Freezing one spin at a time: a lower bound for a ring of 16 sites in the attractive Hubbard model

The 16 sites have one orbital each, and the 16 bonds are 1–2–…–16 and 1–16. The Hamiltonian is H = −t Σ hᵢⱼ + U Σ nᵢ↑nᵢ↓, where hᵢⱼ = Σσ (c†ᵢσ cⱼσ + h.c.) hops along a bond. Here t = 1 and U = −2, so energies are in units of t.

We bound E₀, the lowest energy of this finite lattice model with 14 electrons, from below using only 16×16 matrices.

Bounds are rounded outwards (lower ones down, upper ones up), unless marked “about”. Gaps and percentages come from the printed numbers.

The one-electron levels are ±2, ±1.848 (twice), ±1.414 (twice), ±0.765 (twice) and 0 (twice), so 14 free electrons close a shell below a gap of 0.765. Minimizing the one-body part and the interaction separately gives about −34.11. From above, the best determinant found gives −26.234 and a matrix-product state of bond dimension 200 gives E₀ ≤ −27.323, a correlation energy of 1.089.

Every multiplet has a state with seven electrons of each spin. Write H = H↑ + H↓, where H↑ has the up spins' one-body terms and half of the interaction. The down electrons don't move in H↑ (a Falicov–Kimball model), so its minimum is found by freezing them on seven sites, lowering those by 1, and filling the lowest seven levels. H↓ has the same minimum. There are 11,440 patterns, in 375 symmetry classes, and all were bounded in interval arithmetic in 0.03 s. These are the lowest eight and the highest two. A bond is cut if just one of its ends holds a frozen electron.

frozen on | equivalent patterns | bonds cut | moving electrons there | energy ≥
{1, 3, 5, 7, 10, 12, 14} | 16 | 14 | 4.58 | −13.8956
{1, 3, 5, 7, 9, 12, 14} | 16 | 14 | 4.59 | −13.8866
{1, 3, 5, 7, 9, 11, 14} | 16 | 14 | 4.58 | −13.8599
{1, 3, 5, 7, 9, 11, 13} | 16 | 14 | 4.48 | −13.8007
{1, 2, 5, 7, 9, 12, 14} | 32 | 12 | 4.39 | −13.7740
{1, 2, 5, 7, 9, 11, 14} | 32 | 12 | 4.38 | −13.7633
{1, 2, 4, 6, 9, 11, 13} | 32 | 12 | 4.32 | −13.7630
{1, 2, 4, 6, 8, 11, 13} | 32 | 12 | 4.32 | −13.7617
{1, 2, 3, 4, 5, 9, 10} | 32 | 4 | 3.79 | −13.4845
{1, 2, 3, 4, 5, 6, 7} | 16 | 2 | 3.75 | −13.4648

With {1, 3, 5, 7, 10, 12, 14} frozen, the filled levels are −2.518, −2.414, −2.318, −2, −1.897, −1.414 and −1.334, and the next is −0.410. No pattern cuts more than its 14 bonds. Before rounding, the filled levels add up to the table's first energy, so E₀ ≥ 2×(−13.8956) = −27.7912. That closes 93% of the distance from −34.11 to the upper bound and leaves 43% of the correlation energy. A term Σ wᵢ(nᵢ↑ − nᵢ↓) can be moved from one half to the other, but all sites are equivalent and the bound is concave in w, so that gains nothing. For other U and electron numbers N the same steps give:

U | N | a lowest pattern at w = 0 | bonds cut | E₀ ≥ | E₀ ≤ (determinant)
−4 | 14 | {1, 3, 5, 7, 10, 12, 14} | 14 | −38.027 | −34.748
0.5 | 14 | {1, 3, 5, 7, 10, 12, 14} | 14 | −18.670 | −18.578
2 | 14 | {1, 3, 5, 7, 10, 12, 14} | 14 | −15.298 | −13.984
4 | 14 | {1, 3, 4, 6, 8, 9, 11} | 10 | −12.415 | −9.158
8 | 14 | {1, 3, 4, 6, 7, 9, 13} | 10 | −9.718 | −5.848
16 | 14 | {1, 2, 4, 5, 7, 8, 10} | 8 | −7.943 | −4.463
−2 | 8 | {1, 5, 9, 13} | 8 | −17.544 | −16.346
−2 | 10 | {1, 4, 7, 10, 13} | 10 | −21.433 | −20.172
−2 | 12 | {1, 3, 6, 9, 11, 14} | 12 | −24.808 | −23.214
−2 | 16 | {1, 3, 5, 7, 9, 11, 13, 15} | 16 | −30.437 | −28.498
−2 | 18 | {1, 2, 4, 6, 8, 9, 11, 13, 15} | 14 | −31.792 | −30.234
−2 | 20 | {1, 2, 4, 5, 7, 9, 10, 12, 13, 15} | 12 | −32.808 | −31.214